Zero-point isotope shift between ¹⁴N⁷⁹Br and ¹⁴N⁸¹Br

The ³Σ⁻ state of ¹⁴N⁷⁹Br, not rotating and with electron spin ignored, is modelled in cm⁻¹ on the whole line by

H = −5.117032 d²/dx² + V, V = 22790y² + 600y³ + 800y⁴ − 500y⁵, y = 1 − e⁻ˣ < 1.

Here x = 1.9(r − 1.794) for a bond length r in Å, and the reduced mass 11.89284 u gives the kinetic coefficient K = 5.117032. V was fitted to CCSD(T)/def2-TZVPP energies from 1.57 to 2.16 Å (rms error 2 cm⁻¹ about its unrounded minimum) and made to keep a single well outside that range; the rounded numbers define H.

For ¹⁴N⁸¹Br (reduced mass 11.93726 u) V is the same and K = 5.097991. With E(K) the lowest eigenvalue, bound Δ = E(5.117032) − E(5.097991), and the rms spread of r in ¹⁴N⁷⁹Br. All claims are about this model, not about experiment.

Bounds, including derived ones and any figure marked "at least", are rounded outwards (lower ones down, upper ones up). Percentages of Δ come from the printed bounds, and ⟨V⟩ is the printed upper bound less the kinetic energy.

Sturm's theorem gives V ≥ 22716(y + 0.00014)² − 0.11, a Morse curve, so at each K used below

E(K) ≥ 1.00014√(22716K) − K/4 − 0.11.

This is 339.596 for ¹⁴N⁷⁹Br and 338.965 for ¹⁴N⁸¹Br. The state exp(−px − be⁻ˣ) has kinetic energy Kp/2. For ¹⁴N⁷⁹Br, p = 66.32 and b = 66.8 give 169.68078 and ⟨V⟩ ≈ 170.69939, so E ≤ 340.38017, with energy variance 0.7664. For ¹⁴N⁸¹Br, p = 66.42 and b = 66.9 give 169.30428 and ⟨V⟩ ≈ 170.44406, so E ≤ 339.74834, with energy variance 0.7219. From V ≥ 22700y² − 1, the next levels are at least 1009.9 and 1008. Temple's inequality subtracts 0.7664/669.52 and 0.7219/668.25, leaving the lower bounds 340.37901 and 339.74725.

Subtracting gives −0.2 ≤ Δ ≤ 1.5 with the Morse bound, which does not even fix the sign. But H is linear in K, so E(K) is concave, and the slope Δ/0.019041 lies between those of chords reaching a distance h further out on either side, to fictitious masses. Errors in E are then multiplied by 0.019041/h, while curvature costs more as h grows. With h = 0.8, the Morse formula gives E(5.917032) ≥ 365.083 and E(4.297991) ≥ 311.322, so

(365.083 − 340.38017)/0.8 ≤ Δ/0.019041 ≤ (339.74834 − 311.322)/0.8, or 0.587 ≤ Δ ≤ 0.677.

The table repeats this with three grades of bound on E, each also calculated at the fictitious masses. The last multiplies the trial state by a sextic in y (5 ms per mass), which gives [340.3797741, 340.3797742] and [339.7479573, 339.7479574] for the two real ones.

Δ from | Morse | Temple | Temple, 7 functions
subtraction | [−0.2, 1.5] | [0.6306, 0.6330] | [0.6318167, 0.6318169]
h = 3 | [0.55, 0.78] | [0.55, 0.78] | [0.55, 0.78]
h = 0.8 | [0.587, 0.677] | [0.608, 0.660] | [0.608, 0.660]
h = 0.2 | [0.54, 0.72] | [0.625, 0.639] | [0.625, 0.639]
h = 0.05 | [0.32, 0.94] | [0.6292, 0.6344] | [0.6296, 0.6340]
h = 0.01 | [−0.9, 2.2] | [0.6288, 0.6350] | [0.6309, 0.6328]

With the Morse bound, chords at h = 0.8 narrow the width from 269% of Δ to 14%. With Temple's, subtraction (0.38% of Δ) beats the best chords (0.82%, at h = 0.05). With 7 functions, subtraction (3.2×10⁻⁵% of Δ) beats the best chords (0.30%, at h = 0.01). The table's best ends give 0.6318167 ≤ Δ ≤ 0.6318169 cm⁻¹. The harmonic rule √22790·(√5.117032 − √5.097991) = 0.635957 is too high by at least 0.0041; less the Morse term 0.019041/4 it is 0.631197, too low by at least 0.00061.

The slope dE/dK is ⟨−d²/dx²⟩. Chords to K = 5.117032 ± 0.005, with 11 functions, put it between 33.1426 and 33.159, so Heisenberg's inequality gives Var x ≥ 1/(4·33.159). In the other direction, the sum rule Σₙ(Eₙ − E₀)|x₀ₙ|² = 5.117032 gives Var x ≤ 5.117032/(E₁ − E₀). From V ≥ 22800(y + 0.0007)² − 3, E₂ ≥ 1674, and Lehmann's method with 10 functions proves E₁ − E₀ ≥ 673.662. Dividing by the scale 1.9 Å⁻¹, the rms spread of r in ¹⁴N⁷⁹Br lies in [4.569, 4.588] pm. A grid solution has 4.579 pm, with 0.72% of the sum rule beyond n = 1 (both uncertified). The harmonic value 4.5556 pm is too low by at least 0.013 pm.

Gaps and ratios use the printed bounds unless stated. Intermediate decimals and uncertified values are each rounded from full precision, but the Morse term is subtracted from the harmonic rule as printed.